The order of the levels of a sum of two powers

In the continuum in three dimensions, H = −∇² + V(r) (ħ = 1, mass ½), with V(r) = r − 15/r^(3/2). A level's label starts with its number of radial nodes plus one. In what order do the lowest levels come, and how short a proof does each step have?

Bounds are rounded outwards (lower ones down, upper ones up), and each staircase's heights away from the curve that it bounds, sometimes with an extra margin. Gaps between levels come from the printed numbers.

At a fixed energy ε, w = √r times the radial function obeys w″ = Qw in the variable ln r, with Q = (ℓ + ½)² + r²(V − ε). By Sturm's theorem its zeros count the sector's levels below ε, and raising Q can only remove zeros. So a staircase above Q can prove that one level is below ε, and a staircase below Q that the next is above. The table lists consecutive levels from a validated integration, with the running number of states, not counting spin. It then gives the uncertified kinetic energy, the gap to the next level, between the middles of their intervals and relative to the lower one's kinetic energy, a separating ε, and the fewest steps found for the two staircases, with at most 60 each and round radii.

level | E between | states | ⟨T⟩ | gap | ε | steps
1s | −15119 and −15118 | 1 | 45400 | 32% | −2748 | 5 + 4
2s | −565 and −564 | 2 | 1690 | 25% | −199 | 8 + 5
1p | −134.3 and −134.2 | 5 | 403 | 16% | −102 | 13 + 21
3s | −70.7 and −70.6 | 6 | 213 | 23% | −36 | 13 + 7
2p | −21.50 and −21.49 | 9 | 67.1 | 10% | −18 | 27 + 43
4s | −14.59 and −14.58 | 10 | 47.5 | 11% | −11 | 35 + 10
1d | −9.31 and −9.30 | 15 | 31.2 | 16% | −7 | 10 + 14
3p | −4.44 and −4.43 | 18 | 19.7 | 7.8% | – | none found
5s | −2.91 and −2.90 | 19 | 16.6 | – | – | –

Three of these pairs of staircases are written out below. On a step of height ±k², let a be k times its length in ln r. Then y = w′/w becomes k(y + k tanh a)/(k + y tanh a) for +k², and k(y − k tan a)/(k + y tan a) for −k². A finite first step starts w at y = k, and the last step adds a zero if it's entered with y < −k. A wall is an infinitely high step, which starts w at zero or ends the count. Each row gives the radius where a step ends, its height (proved in interval arithmetic), a, the new y and the zeros so far. The proof itself uses unrounded a and y.

For 1p < −102, Q = 2.25 − 15√r + 102r² + r³, and a staircase above Q must give at least one zero:
r | height | a | y | zeros
0.011 | 2.25 | – | 1.500 | 0
0.023 | 0.69 | 0.6127 | 0.9837 | 0
0.035 | 0.03 | 0.07272 | 0.7054 | 0
0.048 | −0.43 | 0.2071 | 0.4630 | 0
0.062 | −0.8 | 0.2289 | 0.2272 | 0
0.083 | −1.09 | 0.3046 | −0.09453 | 0
0.14 | −1.36 | 0.6097 | −0.9636 | 0
0.17 | −0.98 | 0.1922 | −1.426 | 0
0.205 | −0.24 | 0.09171 | −2.010 | 0
0.255 | 1.33 | 0.2517 | −3.025 | 0
0.33 | 4.78 | 0.5637 | −6.506 | 0
0.55 | 22.15 | 2.404 | 5.211 | 1
∞ | wall | – | – | 1

For 3s > −102, Q = 0.25 − 15√r + 102r² + r³, and a staircase below Q must give at most two zeros:
r | height | a | y | zeros
0.000074 | 0.12 | – | 0.3464 | 0
0.000195 | 0.04 | 0.1938 | 0.2889 | 0
0.00037 | −0.04 | 0.1281 | 0.2219 | 0
0.00064 | −0.13 | 0.1976 | 0.1333 | 0
0.00105 | −0.24 | 0.2425 | 0.01131 | 0
0.0016 | −0.35 | 0.2492 | −0.1386 | 0
0.00235 | −0.48 | 0.2663 | −0.3465 | 0
0.0032 | −0.6 | 0.2391 | −0.6009 | 0
0.0046 | −0.77 | 0.3184 | −1.150 | 0
0.0071 | −1.01 | 0.4362 | −3.467 | 0
0.021 | −1.88 | 1.487 | 0.6802 | 1
0.029 | −2.22 | 0.4809 | −0.07854 | 1
0.037 | −2.5 | 0.3852 | −0.7344 | 1
0.05 | −2.85 | 0.5083 | −2.211 | 1
0.175 | −3.49 | 2.340 | −0.1272 | 2
0.21 | −2.9 | 0.3105 | −0.6901 | 2
0.25 | −2.12 | 0.2539 | −1.218 | 2
0.3 | −0.86 | 0.1691 | −1.774 | 2
0.37 | 1.24 | 0.2335 | −2.392 | 2
0.52 | 5.14 | 0.7716 | −2.917 | 2
∞ | 17.15 | – | k ≈ 4.141 | 2

For 3s < −36, Q = 0.25 − 15√r + 36r² + r³, and a staircase above Q must give at least three zeros:
r | height | a | y | zeros
0.00035 | 0.25 | – | 0.5000 | 0
0.00099 | −0.03 | 0.1801 | 0.3071 | 0
0.00195 | −0.22 | 0.3180 | 0.1256 | 0
0.0034 | −0.41 | 0.3560 | −0.1048 | 0
0.006 | −0.62 | 0.4472 | −0.5154 | 0
0.029 | −0.91 | 1.503 | 2.094 | 1
0.05 | −2.27 | 0.8207 | 0.1914 | 1
0.14 | −3.01 | 1.786 | 16.36 | 2
0.31 | −4.61 | 1.707 | −0.5862 | 2
0.42 | −3.04 | 0.5295 | −2.000 | 2
0.55 | 0.19 | 0.1175 | −4.208 | 2
0.85 | 13.05 | 1.573 | 13.00 | 3
∞ | wall | – | – | 3

For 2p > −36, Q = 2.25 − 15√r + 36r² + r³, and a staircase below Q must give at most one zero:
r | height | a | y | zeros
0.0155 | 0.39 | – | 0.6245 | 0
0.03 | −0.32 | 0.3736 | 0.2811 | 0
0.049 | −0.99 | 0.4882 | −0.2150 | 0
0.078 | −1.72 | 0.6097 | −1.277 | 0
0.42 | −3.04 | 2.935 | −0.7912 | 1
0.61 | −1.05 | 0.3824 | −1.746 | 1
∞ | 4.15 | – | k ≈ 2.037 | 1

For 1d < −7, Q = 6.25 − 15√r + 7r² + r³, and a staircase above Q must give at least one zero:
r | height | a | y | zeros
0.1 | 6.25 | – | 2.500 | 0
0.18 | 1.58 | 0.7388 | 1.462 | 0
0.255 | 0.12 | 0.1207 | 0.9980 | 0
0.33 | −0.85 | 0.2377 | 0.6137 | 0
0.43 | −1.56 | 0.3306 | 0.1583 | 0
0.79 | −2.21 | 0.9042 | −1.525 | 0
1 | −0.74 | 0.2028 | −2.678 | 0
1.3 | 3.18 | 0.4679 | −5.512 | 0
2.05 | 22.81 | 2.175 | 6.877 | 1
∞ | wall | – | – | 1

For 3p > −7, Q = 2.25 − 15√r + 7r² + r³, and a staircase below Q must give at most two zeros:
r | height | a | y | zeros
0.013 | 0.54 | – | 0.7348 | 0
0.0235 | −0.05 | 0.1324 | 0.4904 | 0
0.036 | −0.59 | 0.3276 | 0.1885 | 0
0.051 | −1.12 | 0.3686 | −0.2061 | 0
0.073 | −1.77 | 0.4771 | −0.9717 | 0
0.105 | −2.54 | 0.5793 | −3.351 | 0
0.25 | −4.8 | 1.901 | 0.5576 | 1
0.34 | −5.65 | 0.7309 | −1.300 | 1
0.95 | −6.64 | 2.648 | 0.06869 | 2
1.15 | −5.2 | 0.4357 | −0.9791 | 2
1.35 | −3.06 | 0.2805 | −1.768 | 2
1.6 | 0.03 | 0.02943 | −2.520 | 2
2.1 | 5.29 | 0.6254 | −3.171 | 2
∞ | 20.64 | – | k ≈ 4.543 | 2